Weighted cluster bounds for the Hubbard model on a chain with triangles and four sites per cell at n = 1/4

Spin-½ electrons move on an infinite one-dimensional lattice with sites A, B, C and D in each cell. Each cell's bonds, with the far end's cell offset in brackets, are of five types:
  α: A–B, B–D(1)
  β: A–D
  γ: B–C
  δ: B–D, B–A(1)
  ζ: A–D(1)
Coordination numbers are 4 for A and D, 5 for B, and 1 for C.

  H = −Σ_bonds t T_ij + Σ_sites U d_i,

with T_ij = Σ_σ (c†_iσ c_jσ + h.c.), n_i = n_i↑ + n_i↓ and d_i = n_i↑ n_i↓. Here t = 1 and U = 1. There are n = 1/4 electrons per site, or 1 per cell, and e is the ground-state energy per site. How well do clusters of 2 to 8 sites, and stars, bound e from below?

Bounds are rounded outwards (lower ones down, upper ones up), and levels are rounded down unless marked “about”; a tiny safety margin can shift even round values. Unless stated otherwise, gaps and percentages come from the printed numbers.

Single bonds. Sharing each site's terms equally among its bonds writes H − μ Σ n_i, with μ = −4, as a sum of two-site operators h.
  α, 2 per cell (1 = A, 2 = B): h = −T_12 + 0.25 d_1 + 0.2 d_2 + n_1 + 0.8 n_2. With N = 0 to 4 electrons the lowest levels are 0, 0.9 − 0.1√101 ≥ −0.1050, −0.1020, 2.925 − 0.125√65 ≥ 1.9172 and 4.05.
  β, 1 per cell (1 = A, 2 = D): h = −T_12 + 0.25(d_1 + d_2) + (n_1 + n_2). The levels are 0, 0, 2.125 − 0.125√257 ≥ 0.1210, 2.25 and 4.5.
  γ, 1 per cell (1 = B, 2 = C): h = −T_12 + 0.2 d_1 + d_2 + 0.8 n_1 + 4 n_2. The levels are 0, 2.4 − 0.2√89 ≥ 0.5132, 1.2015, 7.8 − √5 ≥ 5.5639 and 10.8.
  δ, 2 per cell (1 = B, 2 = D): h = −T_12 + 0.2 d_1 + 0.25 d_2 + 0.8 n_1 + n_2. The levels are 0, 0.9 − 0.1√101 ≥ −0.1050, −0.1020, 2.925 − 0.125√65 ≥ 1.9172 and 4.05.
  ζ, 1 per cell (1 = A, 2 = D): the same h as β.
A cell has ⟨Σ n_i⟩ = 1, so e ≥ [2 × (−0.105) + 0 + 0 + 2 × (−0.105) + 0 − 4]/4 = −1.1050.

Stars. Give each site its own terms, with μ = −2, and half of each of its bonds. Its neighbours then enter through a single orbital 2, with hopping ½√(Σt²).
  A and D: Σt² = 4 × 1², so h = −T_12 + d_1 + 2 n_1, with lowest levels 0, 1 − √2 ≥ −0.4143, −0.8109, 3.5 − 0.5√13 ≥ 1.6972 and 5 for N = 0 to 4.
  B: Σt² = 5 × 1², so h = −√1.25 T_12 + d_1 + 2 n_1, with lowest levels 0, −0.5, −0.9771, 3.5 − 0.5√14 ≥ 1.6291 and 5 for N = 0 to 4.
  C: Σt² = 1², so h = −0.5 T_12 + d_1 + 2 n_1, with lowest levels 0, 1 − 0.5√5 ≥ −0.1181, −0.2339, 3.5 − 0.5√10 ≥ 1.9188 and 5 for N = 0 to 4.
So e ≥ [2 × (−0.8109) − 0.9771 − 0.2339 − 2]/4 = −1.2082.

Upper bounds come from trial states. Uncorrelated sites, filled at random so as to minimize just the on-site terms, have energy 0. A Hartree–Fock state with no appreciable local spins and about equal densities on equivalent sites gives e ≤ −0.8950. Matrix-product states of bond dimension 16, 40 and 100 give e ≤ −0.8920, −0.8960 and −0.8966. A gap is the distance from a lower bound to −0.8966, relative to the energy 0.8966 gained over the uncorrelated sites.

Anderson's clusters. Averaging a ground state over the lattice's symmetries keeps its energy and gives equivalent terms equal means. The equivalent sites are A ~ D. So if a cluster operator h has the same total coefficient, for each type of term, as one cell of H − μ Σ n_i, then 4e − μ = ⟨h⟩, which is at least the lowest level λ of h over all sectors of particle number and Sᶻ. Each bound has its own best μ, and a cluster's means refer to a mixture of the lowest states of h with the right density. Several clusters (I, II, …) may share h, and then their λ add. In equal sharing, each of them counts once for every symmetric copy that it has per cell. The table gives the lower bound on e when each total is shared equally, and when the shares are optimized. Sites are named by position, so B1 is site B of cell 1.
row | sites | shape | bonds | largest sector | equal weights | optimized | gap | seconds
(a) | A0 B0 D0; A0 B0 D1; A0 B0 C0 | triangle; triangle; path | 1α 1β 1δ; 2α 1ζ; 1α 1γ | 9 | −1.3359 | −1.0210 | 14% | 0.1
(b) | A0 B0 D0 D1; A0 B0 C0 D1 | two triangles; triangle, one dangling site | 2α 1β 1δ 1ζ; 2α 1γ 1ζ | 36 | −1.1974 | −1.0080 | 12% | 0.2
(c) | A0 B0 C0 D0; A0 B0 C0 D1 | triangle, one dangling site; triangle, one dangling site | 1α 1β 1γ 1δ; 2α 1γ 1ζ | 36 | −1.0450 | −1.0210 | 14% | 0.1
(d) | A0 B0 C0 D0 D1 | two triangles, one dangling site | 2α 1β 1γ 1δ 1ζ | 100 | −1.0252 | −1.0075 | 12% | 0.1
(e) | A0 B0 C0 D0 A1 D1 | three triangles, one dangling site | 2α 2β 1γ 2δ 1ζ | 400 | −1.0388 | −1.0035 | 12% | 0.3
(f) | A0 B0 C0 D0 A1 B1 D1 | four triangles, one dangling site | 3α 2β 1γ 3δ 1ζ | 1225 | −1.0883 | −1.0027 | 12% | 1
(g) | B0 A1 B1 C1 D1 A2 B2 D2 | five triangles, one dangling site | 4α 2β 1γ 4δ 1ζ | 4900 | −1.0246 | −0.9596 | 7.0% | 8
With equal weights (e) and (f) each lose to some smaller cluster. Optimized, (a) with 3 sites beats every equal-weight row.

Number the sites as listed, from 1. Row (a) has bonds α 12, β 13, δ 23 in I, α 12 23, ζ 13 in II and α 12, γ 23 in III. Its optimized weights, at μ = −4.08, round to
  h on I = −0.12 T_12 − T_13 − 2 T_23 + 0.5 d_1 + 0.5 d_3 + 0.4 d_2 + 1.13 n_1 + 3.08 n_3 + 2.04 n_2.
  h on II = −0.5(T_12 + T_23)/2 − T_13 + 0.5(d_1 + d_3)/2 + 0.2 d_2 + 2.52(n_1 + n_3)/2 + 0.47 n_2.
  h on III = −1.38 T_12 − T_23 + 0.5 d_1 + 0.4 d_2 + d_3 + 1.43 n_1 + 1.57 n_2 + 4.08 n_3.
With 0, 1, 2, … electrons the lowest levels are about 0.000, 0.002, 0.15, 1.78, 3.66, 8.66, 13.90 on I; 0.000, −0.004, 0.06, 0.87, 1.78, 4.17, 6.68 on II; 0.000, −0.003, 0.19, 2.96, 5.92, 10.64, 16.06 on III. The proved minima give e ≥ [−0.0001 − 0.0039 − 0.0035 − 4.08]/4 ≥ −1.0219. A separate certificate, not shown, has less rounded coefficients, and its own minima over all particle numbers give −1.0210.

Row (d) has bonds α 12 25, β 14, γ 23, δ 24, ζ 15. Its optimized weights, at μ = −3.86, round to
  h = −0.78 T_12 − 1.22 T_25 − T_14 − T_23 − 2 T_24 − T_15 + 0.73 d_1 + 0.67 d_4 + 0.6 d_5 + d_2 + d_3 + 2.65 n_1 + 2.94 n_4 + 2.13 n_5 + 3.86 n_2 + 3.86 n_3.
The levels are about 0.00, −0.170, −0.168, 2.34, 5.12, 8.56, 12.25, 16.69, 21.41, 27.96, 34.88. The proved minimum gives e ≥ [−0.1702 − 3.86]/4 ≥ −1.0076. A separate certificate with less rounded coefficients gives −1.0075.

Row (e) has bonds α 12 26, β 14 56, γ 23, δ 24 25, ζ 16. Its optimized weights, at μ = −3.9, round to
  h = −2(T_12 + T_26)/2 − (T_14 + T_56)/2 − T_23 − 2(T_24 + T_25)/2 − T_16 + 1.27(d_1 + d_6)/2 + 0.73(d_4 + d_5)/2 + d_2 + d_3 + 4.86(n_1 + n_6)/2 + 2.94(n_4 + n_5)/2 + 3.9 n_2 + 3.9 n_3.
The levels are about 0.00, −0.113, −0.114, 1.30, 2.88, 5.03, 7.29, 10.79, 14.65, 18.68, 22.84, 28.82, 35.20. The proved minimum gives e ≥ [−0.1144 − 3.9]/4 = −1.0036. A separate certificate with less rounded coefficients gives −1.0035.

Row (f) has bonds α 12 27 56, β 14 57, γ 23, δ 24 25 67, ζ 17. In its certificate, at μ = −3.93, h is the sum over rows of the coefficient times the average of the operators.
operators | equal share | mean at equal shares (uncertified) | optimized coefficient, rounded
T_ij on α bonds, total −2:
  T_12 | 1/3 | 0.90 | −0.69
  T_27 | 1/3 | 1.03 | −1.36
  T_56 | 1/3 | 0.37 | 0.05
T_ij on β bonds, total −1:
  T_14 | 1/2 | 0.46 | −0.25
  T_57 | 1/2 | 0.71 | −0.75
T_ij on δ bonds, total −2:
  T_24 | 1/3 | 0.53 | −0.65
  T_25 | 1/3 | 0.72 | −0.6
  T_67 | 1/3 | 0.53 | −0.75
d_i on A and D, total 2:
  d_1 | 1/4 | 0.03 | 0.48
  d_4 | 1/4 | 0.004 | 0.17
  d_5 | 1/4 | 0.01 | 0.29
  d_7 | 1/4 | 0.06 | 1.06
d_i on B, total 1:
  d_2 | 1/2 | 0.06 | 0.91
  d_6 | 1/2 | 0.004 | 0.09
n_i on A and D, total 7.86:
  n_1 | 1/4 | 0.39 | 1.89
  n_4 | 1/4 | 0.14 | 0.89
  n_5 | 1/4 | 0.25 | 1.29
  n_7 | 1/4 | 0.51 | 3.79
n_i on B, total 3.93:
  n_2 | 1/2 | 0.53 | 3.27
  n_6 | 1/2 | 0.14 | 0.66
The terms that leave no choice add −T_23 − T_17 + d_3 + 3.93 n_3.
The levels are about 0.00, −0.079, −0.081, 0.54, 1.21, 2.27, 3.41, 5.19, 7.12, 10.23, 13.57, 18.14, 23.05, 29.10, 35.44. The proved minimum gives e ≥ [−0.0807 − 3.93]/4 ≥ −1.0027. Equal weights let ⟨T_27⟩ exceed ⟨T_56⟩ by 0.66, and the optimum brings both to about 0.66.

Reweighting (f) gains 0.0856, or 45% of its gap at equal weights. By the unrounded bounds of separate runs, reweighting only n_i gives over 99% of that gain, only T_ij gives 99% and only d_i gives 46%. Reweighting all but n_i gives 99%, all but T_ij gives over 99% and all but d_i gives over 99%.

The gap 0.1061 of (f) splits among the terms of H by the difference of their uncertified means:
term | coefficient per site | mean in the bound | in the best trial state | part of the gap
T_ij on α bonds | −0.5 | 0.6593 | 0.6266 | 0.016
T_ij on β bonds | −0.25 | 0.6331 | 0.5966 | 0.009
T_ij on γ bonds | −0.25 | 0.1741 | 0.1992 | −0.006
T_ij on δ bonds | −0.5 | 0.6593 | 0.5444 | 0.057
T_ij on ζ bonds | −0.25 | 0.6331 | 0.5144 | 0.030
Three smaller terms, not listed, make up −0.0004.

Result: −0.9596 ≤ e ≤ −0.8966, a gap of 7.0%. The lower bound comes from row (g), by a separate certificate that is not shown.